The saturation field of the periodic Anderson model on the square lattice

Spin-½ electrons move on an infinite two-dimensional lattice. Each site i also has a second orbital, labelled i′. The bond vectors, in the lattice basis, are (1,0), (0,1). Each site has four bonds.

  H = −Σ_bonds t T_ij + Σ_sites [U₂ d_i′ + ε′ n_i′ − v T_ii′],

with T_ij = Σ_σ (c†_iσ c_jσ + h.c.), n_i = n_i↑ + n_i↓ and d_i = n_i↑ n_i↓. Here t = 1, U₂ = 2, ε′ = −0.5 and v = 0.75. There are n = 2 electrons per site. A field adds −ω times the total Sᶻ. What is the least ω = ω_c at which the state with all spins up is a ground state?

Bounds are rounded outwards (lower ones down, upper ones up), and Lanczos's values of Δ up. Percentages come from the printed bounds.

A lower bound on ω_c. The polarized state cannot hop, and is an eigenstate of H with energy −0.5 per site. If one flipped spin changes H by Δ, a dilute gas of them wins for ω < −Δ. Apply S⁻_i, summed over the cells R with phase exp(ik·R) at k = (π, π). Lanczos's recursion from this state has the diagonal elements 0, 9/137, ≈0.066893, ≈0.14690, ≈−0.045068 and squared couplings 17.125, ≈21.203, ≈16.949, ≈17.799. Numbers marked ≈ are rounded from exact fractions, which the later steps use. Two vectors give Δ = 9/274 − √(81/75076 + 17.125) ≤ −4.1055, and further ones −6.1397, −6.9609 and −7.3845.
A larger basis has every configuration, up to translation, that H reaches in a few steps from a flip within one site. With 148 of them, the lowest Δ is about −3.395 at k = (0, 0), −3.651 at (0, π/2), −4.332 at (0, π), −4.045 at (π/3, π/3), −6.537 at (2π/3, 2π/3), −6.454 at (π, π/2) and −7.476 at (π, π). At k = (π, π) the proved bounds are:
steps | configurations | ω_c is at least
1 | 16 | 4.3570
2 | 44 | 6.2739
3 | 88 | 7.0784
4 | 148 | 7.4757
6 | 316 | 7.8348
9 | 688 | 8.0306
10 | 844 | 8.0636
The flip can also fall apart. A hole at k = (π, π) changes H by at most −4.1217, and a distant down electron at k = (0, 0) by at most −4.1004, so ω_c ≥ 8.2221, which is better.

An upper bound. Spread the terms of one cell of H − ωSᶻ − μ Σ (n_i + n_i′) over equivalent places in a cluster operator h. The whole is then a positive sum of symmetric copies of h, so if all spins up is lowest in each, it is an exact ground state. The table has the least ω for which this was proved, with each type of term's total shared equally and with the shares optimized. Sites are named by position, so 10 is the site at (1,0).
row | sites | bonds | equal weights | optimized | excess over 8.2221 | seconds
(a) | 00 01 | 1 | 8.223 | 8.223 | 0.011% | <0.1
(b) | 00 01 10 | 2 | 8.698 | 8.223 | 0.011% | 0.4
(c) | 00 01 10 11 | 4 | 8.223 | 8.223 | 0.011% | 6
(d) | 00 01 02 11 | 3 | 9.437 | 8.223 | 0.011% | 15

Row (a), with sites numbered from 1 as listed, has bonds 12. At ω = 8.23 and μ = 0.011, take
  h = −0.75(T_11′ + T_22′)/2 − 2 T_12 + 2(d_1′ + d_2′)/2 − 0.511(n_1′ + n_2′)/2 − 0.011(n_1 + n_2)/2 − 8.23(Sᶻ_1 + Sᶻ_2)/2 − 8.23(Sᶻ_1′ + Sᶻ_2′)/2.
All spins up has −8.752. With Sᶻ lower by ½, 1, 3/2, … the lowest levels exceed that by about 0.002, 0.004, 2.23, 4.10, 6.34, 8.23, 12.35, 16.46. So ω_c ≤ 8.23. The table's 8.223 has a separate certificate, not shown, with less rounded coefficients.

Once optimized, all rows tie. Result: 8.2221 ≤ ω_c ≤ 8.223. So no larger complex can lie more than 0.0009 per flip below the best of the trial states. The upper bound comes from the separate certificate for row (a).